An image state outside a metal in a parallel magnetic field

The image charge is 1, and its plane lies β = 3 behind the wall, so v = 0.25/(z + 3). In atomic units H = −½ d²/dz² + V on the continuum z > 0, with a hard wall at 0 and V = −v + 0.000002z², for B = 0.002 and an orbit centred on the wall. Enclose E, the lowest level.

Bounds are rounded outwards (lower ones down, upper ones up), and coefficients so as to lower each tangent and raise the parabola. Gaps and percentages come from the printed numbers.

Near 0, v ≈ 1/12 − (1/36)z, and far out v ≈ 0.25/z − 0.75/z². Since V ≥ −0.25/z, the Coulomb level with no nodes, n = 1, gives E ≥ −0.25²/(2·1²) = −1/32. V is convex in 1/z, so it lies above its tangent at z = 7.8, −0.00607 − 0.1323/z. Hence E ≥ −0.00607 − 0.1323²/(2·1²) ≥ −0.01483. V is concave in z², so it lies below the parabola −0.02197 + 0.00003957z² that touches at z = 13. Its frequency is ω = √0.00007914, so E ≤ −0.02197 + 1.5ω ≤ −0.00862.

The positive function ψ = z (z + 4)^(0.64) exp(−0.1677z) has
  Hψ/ψ = V − 0.014061645 + 0.0077/z + 0.267328/(z + 4) + 0.1152/(z + 4)².
Interval arithmetic shows that this exceeds −0.0127 everywhere, so by Barta's theorem E does too.
Some values, each from the unrounded v:
z | z·v | V | tangent | parabola | Hψ/ψ
0.3 | 0.0227 | −0.0758 | −0.447 | −0.0220 | 0.00425
1 | 0.0625 | −0.0625 | −0.138 | −0.0219 | −0.0108
3 | 0.125 | −0.0416 | −0.0502 | −0.0216 | −0.0126
6 | 0.167 | −0.0277 | −0.0281 | −0.0205 | −0.0126
9 | 0.188 | −0.0207 | −0.0208 | −0.0188 | −0.0126
10 | 0.192 | −0.0190 | −0.0193 | −0.0180 | −0.0126
20 | 0.217 | −0.0101 | −0.0127 | −0.00614 | −0.0124
30 | 0.227 | −0.00578 | −0.0105 | 0.0136 | −0.0116
60 | 0.238 | 0.00323 | −0.00828 | 0.120 | −0.00650

Temple's E ≥ ⟨H⟩ − variance/(ρ − ⟨H⟩) needs a floor ρ under all but one level. The tangent at z = 19, with n = 2, gives 0.00061 − 0.214²/(2·2²) ≥ −0.00512. That is used as ρ. The trial φ = z (1 + 0.19z)exp(−0.19z) has Hφ = z (0.05415 − 0.0034295z)exp(−0.19z) + Vφ, so ⟨H⟩ ≈ 0.00774 − 0.02060 + 0.00032 = −0.01254, the first term being kinetic, with variance 5.47e-7. Subtracting 5.47e-7/0.00742 gives E ≥ −0.01262.

Lehmann's and Ritz's bounds from z (1 + αz)exp(−αz), with a geometric sequence of α chosen afresh in each row. The moments (uncertified) are Ritz's, and the variance is that of the mixture with the highest Temple bound. Gaps are relative to the last ⟨v⟩.
functions | first α | ratio | ⟨z⟩ | ⟨v⟩ | variance | lower | upper | gap/⟨v⟩ | seconds, given the α
1 | 0.19 | – | 11.3 | 0.0206 | 5.5e-7 | −0.012613 | −0.012539 | 0.0036 | 0.01
2 | 0.17 | 1.5 | 11.6 | 0.0204 | 1.5e-7 | −0.012561 | −0.012540 | 0.0010 | 0.01
3 | 0.2 | 1.2 | 11.5 | 0.0204 | 9.5e-9 | −0.0125471 | −0.0125457 | 6.9e-5 | 0.02
5 | 0.2 | 1.2 | 11.5 | 0.0204 | 1.2e-9 | −0.01254592 | −0.01254580 | 5.9e-6 | 0.02
8 | 0.1 | 1.3 | 11.5 | 0.0204 | 2.9e-11 | −0.0125458335 | −0.0125458296 | 1.9e-7 | 0.03

So −0.0125458335 ≤ E ≤ −0.0125458296. Half of the variance comes from z < 1.8 with one function, and from z < 45 with 8. Relative to ⟨v⟩, the earlier lower bounds fall short of the best upper one by 92% (Coulomb), 11% (tangent) and 0.76% (Barta).

Varying β:
β | tangent | parabola | lower | upper
1.05 | −0.02162 | −0.01118 | −0.018935 | −0.018934
2.1 | −0.01721 | −0.00962 | −0.014711 | −0.014710
3 | −0.01483 | −0.00862 | −0.012546 | −0.012545
4.2 | −0.01263 | −0.00759 | −0.010582 | −0.010581
8.4 | −0.00856 | −0.00536 | −0.006922 | −0.006921